Nucleation of superconductivity in a film in a uniform magnetic field

The linearized Ginzburg–Landau operator H = −∂²/∂x² + (−i∂/∂y − A(x))² acts in the continuum strip, with ∂ψ/∂x = 0.25ψ at x = 0 and ∂ψ/∂x = −0.25ψ at x = 4. The field B = A′ is 1 for 0 < x < 4, and A(0) = 0. Enclose E, the bottom of the spectrum.

Bounds are rounded outwards (lower ones down, upper ones up), and the least values of G and the parabolas' minima are rounded down. Gaps come from the printed numbers.

Here A = x. For ψ = e^(iky)f(x), the potential for f is (A − k)², with lowest level E(k).

From above, take f = 9 − x² on 0 < x < 3, and 0 elsewhere.
x | ∫f² | ∫f′² | ∫Af² | ∫A²f²
0 to 3 | 648/5 | 36 | 243/2 | 5832/35
The best k is ⟨A⟩ ≈ 0.9375, with energy 0.2778 + 1.2857 − 0.8789 + 0.1563 (the last from the boundary), so E ≤ 0.841.

At k = 0.9, for any continuous F, expanding ∫(f′ + Ff)² ≥ 0 bounds E(k) by the least of G = F′ − F² + (A − 0.9)².
x | F | G | least
0 to 0.25 | −0.25 + 0.28x | 1.0275 − 1.66x + 0.9216x² | 0.670
0.25 to 0.5 | −0.31 + 0.52x | 1.2339 − 1.4776x + 0.7296x² | 0.677
0.5 to 0.75 | −0.39 + 0.68x | 1.3379 − 1.2696x + 0.5376x² | 0.688
0.75 to 1 | −0.45 + 0.76x | 1.3675 − 1.116x + 0.4224x² | 0.673
1 to 1.25 | −0.49 + 0.8x | 1.3699 − 1.016x + 0.36x² | 0.662
1.25 to 1.5 | −0.54 + 0.84x | 1.3584 − 0.8928x + 0.2944x² | 0.681
1.5 to 1.75 | −0.54 + 0.84x | 1.3584 − 0.8928x + 0.2944x² | 0.681
1.75 to 2 | −0.54 + 0.84x | 1.3584 − 0.8928x + 0.2944x² | 0.697
2 to 2.25 | −0.38 + 0.76x | 1.4256 − 1.2224x + 0.4224x² | 0.670
2.25 to 2.5 | −0.11 + 0.64x | 1.4379 − 1.6592x + 0.5904x² | 0.693
2.5 to 2.75 | 0.59 + 0.36x | 0.8219 − 2.2248x + 0.8704x² | 0.699
2.75 to 3 | 2.24 − 0.24x | −4.4476 − 0.7248x + 0.9424x² | 0.686
3 to 3.25 | 5.72 − 1.4x | −33.3084 + 14.216x − 0.96x² | 0.699
3.25 to 3.5 | 12.48 − 3.48x | −158.4204 + 85.0608x − 11.1104x² | 0.673
3.5 to 3.75 | 21.3 − 6x | −458.88 + 253.8x − 35x² | 0.670
3.75 to 4 | 13.95 − 4.04x | −197.8325 + 110.916x − 15.3216x² | 0.685
The boundary terms have the right sign, as F(0) = −0.25 ≥ −0.25 and F(4) = −2.21 ≤ 0.25, so E(0.9) ≥ 0.662, against an uncertified estimate of 0.749.

A ranges from 0 to 4, and beyond those k the potential only rises. In between, E(k) − k² is a minimum of functions linear in k, so it's concave and lies above its chords. Fine step potentials bound E(k) at each node:
k | E(k) ≥ | parabola below E back to the last node (rounded) | its minimum
0 | 1.256 | – | –
0.6 | 0.797 | k² − 1.3650k + 1.2560 | 0.797 at 0.6
0.8 | 0.754 | k² − 1.6150k + 1.4060 | 0.754 at 0.8
0.93 | 0.749 | k² − 1.7685k + 1.5288 | 0.746 at 0.88
1.1 | 0.765 | k² − 1.9359k + 1.6845 | 0.747 at 0.97
1.5 | 0.857 | k² − 2.3700k + 2.1620 | 0.757 at 1.19
2 | 0.930 | k² − 3.3540k + 3.6380 | 0.825 at 1.68
2.5 | 0.857 | k² − 4.6460k + 6.2220 | 0.825 at 2.32
2.9 | 0.765 | k² − 5.6300k + 8.6820 | 0.757 at 2.82
3.07 | 0.749 | k² − 6.0641k + 9.9409 | 0.747 at 3.03
3.2 | 0.754 | k² − 6.23154k + 10.45492 | 0.746 at 3.12
3.4 | 0.797 | k² − 6.3850k + 10.9460 | 0.754 at 3.2
4 | 1.256 | k² − 6.6350k + 11.7960 | 0.797 at 3.4
The weakest stretch, 0.8 to 0.93, gives E ≥ 0.746.

Finite elements at k = 0.902 give E ≤ 0.749463. Adding nodes where the bound is weakest, with each E(k) bounded to five places:
nodes | weakest k | lower | gap/max abs(B) | seconds
2 | 2.00 | −2.8 | 3.5 | 0.08
4 | 2.92 | 0.08 | 0.67 | 0.1
7 | 0.77 | 0.658 | 0.091 | 0.2
11 | 0.71 | 0.7470 | 0.0025 | 0.3
16 | 3.03 | 0.7483 | 0.0012 | 0.4
21 | 0.90 | 0.749381 | 8.2e-5 | 0.5
With 21 nodes, the parabolas stay above the unrounded upper bound outside [0.88, 0.93] and [3.07, 3.12], so any minimizing k lies there.

At k = 0.902, ⟨x⟩ ≈ 0.90, ⟨(A − k)²⟩ ≈ 0.343 and E″ ≈ 0.94 (uncertified). The commutator bound H ≥ B ≥ 1 is false here, as it omits a boundary term.